Ground-state positivity for eight Pauli strings on five qubits

Each site has a spin ½ with Pauli matrices X, Y, Z, and a string is a product of these. Without a trial state, bound ⟨O⟩ from below in every ground state, for
  (a) H = −2Z₂X₃ − 2Y₂Z₄ − Z₂Y₄ − X₃Y₄ − Y₃Z₅ + 2Z₁Z₂Z₄ + 2Z₁Z₄X₅ + 4Z₂X₄Z₅
    O = −Z₂X₄Z₅
  (b) H = 2Z₂X₃ − 2Y₂Z₄ + Z₂Y₄ + 2X₃Y₄ − 2Y₃Z₅ − Z₁Z₂Z₄ − Z₁Z₄X₅ + 2Z₂X₄Z₅
    O = Y₃Z₅
  (c) H = 4Z₂X₃ − Y₂Z₄ − 3Z₂Y₄ − X₃Y₄ + Y₃Z₅ + 4Z₁Z₂Z₄ + Z₁Z₄X₅ + 4Z₂X₄Z₅
    O = Z₂Y₄
  (d) H = 2Z₂X₃ + 2Y₂Z₄ + 2Z₂Y₄ − X₃Y₄ + 2Y₃Z₅ − 2Z₁Z₂Z₄ + 3Z₁Z₄X₅ + Z₂X₄Z₅
    O = −Y₂Z₄

Lower bounds are rounded down. Percentages come from the rounded numbers as printed.

(a) No operator A can lower a ground state's energy E₀, so ⟨A†[H, A]⟩ = ⟨A†(H − E₀)A⟩ ≥ 0. Write Re for the Hermitian part. A commutator with H has mean 0 in any eigenstate. Take
  A₁ = 4Z₄ + 4iZ₂Y₄Z₅ − Z₁Z₂
    [H, A₁] = 4iZ₁X₂Z₄ − 8iZ₂X₄ − 8iX₃X₄ + 16Z₁X₄Z₅ − 32Z₄ − 32iZ₂Y₄Z₅
    Re(A₁†[H, A₁]) = −256 + 4Y₂Z₄ + 32Z₂Y₄ + 32X₃Y₄ − 32Z₁Z₂Z₄ − 272Z₂X₄Z₅ − 16Z₁Y₂X₄Z₅
  i[H, Z₁Y₄Z₅]/2 = −2Z₁Y₂X₄Z₅ + 2Z₂X₄Z₅ − 4Z₁Z₂Z₄, whose mean is 0
Let W = Re(A₁†[H, A₁]) − 8(i[H, Z₁Y₄Z₅]/2), and compare it with O term by term:
operator | coefficient in W | in 288·O
Z₂X₄Z₅ | −272 − 8·2 = −288 | −288
Y₂Z₄ | 4 | 0
Z₂Y₄ | 32 | 0
X₃Y₄ | 32 | 0
Z₁Z₂Z₄ | −32 − 8·(−4) = 0 | 0
Z₁Y₂X₄Z₅ | −16 − 8·(−2) = 0 | 0
1 | −256 | 0
So 288·O = W + 256 − 4Y₂Z₄ − 32Z₂Y₄ − 32X₃Y₄. As ⟨W⟩ ≥ 0 and no string's mean exceeds 1 in size, ⟨O⟩ ≥ (256 − 4 − 32 − 32)/288 = 47/72 ≥ 0.6527.

Numerically (uncertified) the least mean is 0.878, of which the bound proves 74%.

(b) Squares have nonnegative means in any state. Take
  A₁ = 9X₃ − 4iZ₃Z₅
    [H, A₁] = −16Z₂Y₃Z₅ − 16Y₃Y₄Z₅ + 36iZ₃Z₅ − 16X₃ + 8Z₁Z₃Z₄Y₅
    Re(A₁†[H, A₁]) = −288 − 64Z₂X₃ − 64X₃Y₄ + 388Y₃Z₅ + 32Z₁Z₄X₅
  A₂ = 2 − 10Y₃Z₅ + 4Z₂X₃ − 6X₃Y₄ + 3Z₁Z₄X₅ + 4iZ₂Z₃Z₅ + 6iZ₃Y₄Z₅ + 3iZ₁Y₃Z₄Y₅
    A₂†A₂ = 226 − 98Y₃Z₅ + 96Z₂X₃ + 96X₃Y₄ − 48Z₁Z₄X₅
Let W = 3Re(A₁†[H, A₁]) + 2A₂†A₂:
operator | in W | in 968·O
Y₃Z₅ | 3·388 + 2·(−98) = 968 | 968
Z₂X₃ | 3·(−64) + 2·96 = 0 | 0
X₃Y₄ | 3·(−64) + 2·96 = 0 | 0
Z₁Z₄X₅ | 3·32 + 2·(−48) = 0 | 0
1 | 3·(−288) + 2·226 = −412 | 0
So 968·O = W + 412. As ⟨W⟩ ≥ 0, ⟨O⟩ ≥ 103/242 ≥ 0.4256.

Numerically the least mean is 0.765, of which the bound proves 56%.

(c) Take
  A₁ = 5Z₄ + 2iZ₂X₄ + 4iZ₂Y₄Z₅
    [H, A₁] = −4Z₂X₃Z₄ − 10iX₃X₄ − 30iZ₂X₄ − 44Z₄ − 16Z₁Y₄ + 32Z₁X₄Z₅ − 4Z₁Z₂Y₄X₅ − 40iZ₂Y₄Z₅
    Re(A₁†[H, A₁]) = −440 − 40Z₂X₃ + 58X₃Y₄ − 16X₃X₄Z₅ + 238Z₂Y₄ − 160Z₁Z₂Z₄ − 8Z₁Z₄X₅ − 376Z₂X₄Z₅ − 16Z₁Y₅
  A₂ = 1 − 4Z₂Y₄ + 7Z₂X₃ − X₃Y₄ − 4Z₁Z₂Z₄ − 8Z₂X₄Z₅ − 4iZ₁Z₂X₄X₅
    A₂†A₂ = 163 − 22Z₂Y₄ + 22Z₂X₃ − 58X₃Y₄ − 8Z₁Z₂Z₄ − 16Z₂X₄Z₅ + 32Z₁Z₄X₅ − 56Z₁X₃Z₄ − 112X₃X₄Z₅ + 8Z₁Z₂X₃Z₄X₅ − 32Y₄X₅ − 64Z₁Y₅
  i[H, Z₁X₄]/2 = Z₁Y₂Y₄ − 3Z₁Z₂Z₄ − Z₁X₃Z₄ − 4Z₂Y₄ − Y₄X₅, whose mean is 0
  i[H, Z₁Z₂X₄X₅]/2 = −3Z₁Z₄X₅ − Z₁Z₂X₃Z₄X₅ − Z₁Z₂Y₃X₄Y₅ − 4Y₄X₅ − Z₂Y₄ − 4Z₁Y₅, whose mean is 0
  i[H, Z₄Z₅]/2 = 3Z₂X₄Z₅ + X₃X₄Z₅ + Z₁Y₅ + 4Z₂Y₄, whose mean is 0
Let W = Re(A₁†[H, A₁]) + A₂†A₂ − 56(i[H, Z₁X₄]/2) + 8(i[H, Z₁Z₂X₄X₅]/2) + 131(i[H, Z₄Z₅]/2):
operator | in W | in 956·O
Z₂Y₄ | 238 − 22 − 56·(−4) + 8·(−1) + 131·4 = 956 | 956
Z₂X₃ | −40 + 22 = −18 | 0
X₃Y₄ | 58 − 58 = 0 | 0
X₃X₄Z₅ | −16 − 112 + 131 = 3 | 0
Z₁Z₂Z₄ | −160 − 8 − 56·(−3) = 0 | 0
Z₁Z₄X₅ | −8 + 32 + 8·(−3) = 0 | 0
Z₂X₄Z₅ | −376 − 16 + 131·3 = 1 | 0
Z₁Y₅ | −16 − 64 + 8·(−4) + 131 = 19 | 0
Z₁X₃Z₄ | −56 − 56·(−1) = 0 | 0
Z₁Z₂X₃Z₄X₅ | 8 + 8·(−1) = 0 | 0
Y₄X₅ | −32 − 56·(−1) + 8·(−4) = −8 | 0
Z₁Y₂Y₄ | −56 | 0
Z₁Z₂Y₃X₄Y₅ | 8·(−1) = −8 | 0
1 | −440 + 163 = −277 | 0
So 956·O = W + 277 + 18Z₂X₃ − 3X₃X₄Z₅ − Z₂X₄Z₅ − 19Z₁Y₅ + 8Y₄X₅ + 56Z₁Y₂Y₄ + 8Z₁Z₂Y₃X₄Y₅. Thus ⟨O⟩ ≥ (277 − 18 − 3 − 1 − 19 − 8 − 56 − 8)/956 = 41/239 ≥ 0.1715.

Numerically the least mean is 0.320, of which the bound proves 54%.

(d) Take
  A₁ = 12Z₂ − 5iX₂Z₄ − X₃
    [H, A₁] = 20Y₂X₃Z₄ − 20Z₂ + 48iX₂Z₄ − 10X₂X₃X₄ + 4iZ₃Z₅ − 20Z₁Y₂
    Re(A₁†[H, A₁]) = −480 − 80Z₂X₃ − 696Y₂Z₄ + 10X₂X₄ + 50X₃Y₄ − 4Y₃Z₅ + 100Z₁Z₂Z₄ − 20X₂Z₃Z₄Z₅ + 20Z₁Y₂X₃
  A₂ = 7 − 3X₃Y₄ − 7Z₁Z₂Z₄ − 3iX₂X₃Z₄
    A₂†A₂ = 116 − 42X₃Y₄ − 98Z₁Z₂Z₄ − 18X₂X₄ − 42Z₁Y₂X₃
  i[H, X₂X₃Z₄]/2 = −2Y₂Z₄ + 2Z₂X₃ + X₂X₄ + 2X₂Z₃Z₄Z₅ + 2Z₁Y₂X₃, whose mean is 0
Let W = Re(A₁†[H, A₁]) + A₂†A₂ + 11(i[H, X₂X₃Z₄]/2):
operator | in W | in 718·O
Y₂Z₄ | −696 + 11·(−2) = −718 | −718
Z₂X₃ | −80 + 11·2 = −58 | 0
X₂X₄ | 10 − 18 + 11 = 3 | 0
X₃Y₄ | 50 − 42 = 8 | 0
Y₃Z₅ | −4 | 0
Z₁Z₂Z₄ | 100 − 98 = 2 | 0
X₂Z₃Z₄Z₅ | −20 + 11·2 = 2 | 0
Z₁Y₂X₃ | 20 − 42 + 11·2 = 0 | 0
1 | −480 + 116 = −364 | 0
So 718·O = W + 364 + 58Z₂X₃ − 3X₂X₄ − 8X₃Y₄ + 4Y₃Z₅ − 2Z₁Z₂Z₄ − 2X₂Z₃Z₄Z₅. Thus ⟨O⟩ ≥ (364 − 58 − 3 − 8 − 4 − 2 − 2)/718 = 287/718 ≥ 0.3997.

Numerically the least mean is 0.605, of which the bound proves 66%.